Si–H stretches of vinylsilane with 2 quanta

In vinylsilane (SMILES C=C[SiH3]), take 3 Si–H bonds that share their Si atom, namely those of the SiH₃ group, and no other motion. With Δrᵢ a bond's extension and Morse parameters a = (1.46, 1.47, 1.47) Å⁻¹, let xᵢ = aᵢΔrᵢ ∈ ℝ, pᵢ = −i∂/∂xᵢ and yᵢ = 1 − exp(−xᵢ). Masses, angles and B3LYP/def2-SVP force constants, rounded, give in cm⁻¹

H = 36.9p₁² + 37.4(p₂² + p₃²) − 0.85(p₁p₂ + p₁p₃) − 0.78p₂p₃ + 33600y₁² + 32800(y₂² + y₃²) + 650(y₁y₂ + y₁y₃) + 840y₂y₃.

With eigenvalues E₀ ≤ E₁ ≤ … counted by multiplicity, enclose the cluster E₄ to E₉, in which the bonds share 2 quanta. All claims are about this model, not about experiment.

Bounds, including derived ones and the highest Ritz value, are rounded outwards (lower ones down, upper ones up), and the fraction paid for each cross term is rounded up. Percentages come from the printed numbers.

Uncoupled, the Morse levels are 2226.962(v + ½) − 36.9(v + ½)² for bond 1 and 2215.148(v + ½) − 37.4(v + ½)² for bonds 2, 3. In products of those states the cluster's diagonal energies are 7535.3 for |200⟩; 7597.1 for |110⟩, |101⟩; 7508.9 for |020⟩, |002⟩; 7584.6 for |011⟩. Moving one quantum gives elements such as ⟨200|H|110⟩ = −2.4, ⟨110|H|101⟩ = 2.5, ⟨110|H|011⟩ = −1.7 and ⟨020|H|011⟩ = 3.4; for harmonic bonds 1 and 2 with a single quantum it would be −0.425·29.89 + 325/29.89 = −1.8, where 29.89 is the geometric mean of √(33600/36.9) and √(32800/37.4). The eigenvalues of this block are the usual local-mode estimate, and are not bounds.

To count levels, pay for each cross term out of its two squares (2|ab| ≤ a² + b²). That leaves (0.976, 0.977, 0.977) of the pᵢ² terms and (0.98, 0.977, 0.977) of the yᵢ² terms, so H is at least a sum of Morse oscillators with levels 2177.964(v + ½) − 36.0144(v + ½)² for bond 1 and 2164.199(v + ½) − 36.5398(v + ½)² for bonds 2, 3. It gives E₄ ≥ 7335, which is 173 too low. But it has just 10 states with at most 2 quanta, and the lowest of the others, |003⟩, proves E₁₀ ≥ 9280.

That is 1680 above the highest Ritz value in those 10 products, 7600.50, so Temple's inequality, with that Ritz vector's variance, gives E₉ ≥ 7597.60. For the other levels it would divide by spacings inside the cluster. Lehmann's method needs only the outer gap: if (H − λ)(H − 9280) is negative on a j-dimensional space, then E_(10−j) > λ. The table gives the distance between Lehmann's and Ritz's bounds before rounding (but with their floating-point margins), for three levels and for the widest in the cluster, which is also given relative to the cluster's spread of 91.7.

quanta in the basis | functions | E₀ | E₄ | E₉ | widest | widest/spread | time
≤ 2 | 10 | 0.020 | 2.2 | 2.8 | 3.2 | 3.5% | 40 ms
≤ 4 | 35 | 0.00010 | 0.22 | 0.26 | 0.30 | 0.33% | 60 ms
≤ 6 | 84 | 1.1×10⁻⁶ | 0.0022 | 0.0021 | 0.0024 | 0.0026% | 100 ms
≤ 8 | 165 | 8.8×10⁻⁸ | 4.0×10⁻⁵ | 3.1×10⁻⁵ | 4.0×10⁻⁵ | 4.4×10⁻⁵% | 500 ms

The best enclosures are 3300.90319 ≤ E₀ ≤ 3300.90320 and the following. The last column is the Ritz state's weight on products with all quanta in one bond, uncertified.

level | enclosure | block's eigenvalue | which is | weight
E₄ | [7507.64564, 7507.64569] | 7508.605 | too high | 1.00
E₅ | [7507.75040, 7507.75045] | 7508.737 | too high | 1.00
E₆ | [7534.15996, 7534.16001] | 7535.109 | too high | 1.00
E₇ | [7583.44890, 7583.44894] | 7584.51 | too high | 0.003
E₈ | [7593.86066, 7593.86070] | 7594.682 | too high | 0.0009
E₉ | [7599.32693, 7599.32697] | 7600.289 | too high | 0.004

The same calculation encloses the lower clusters. The lowest 3 levels of a cluster span [15.744, 15.745] with 1 quantum and [26.514, 26.515] with 2. So for these Si–H bonds the span provably grows from 1 to 2 quanta.

Gaps and ratios use the printed bounds unless stated. Intermediate decimals and uncertified values are each rounded from full precision.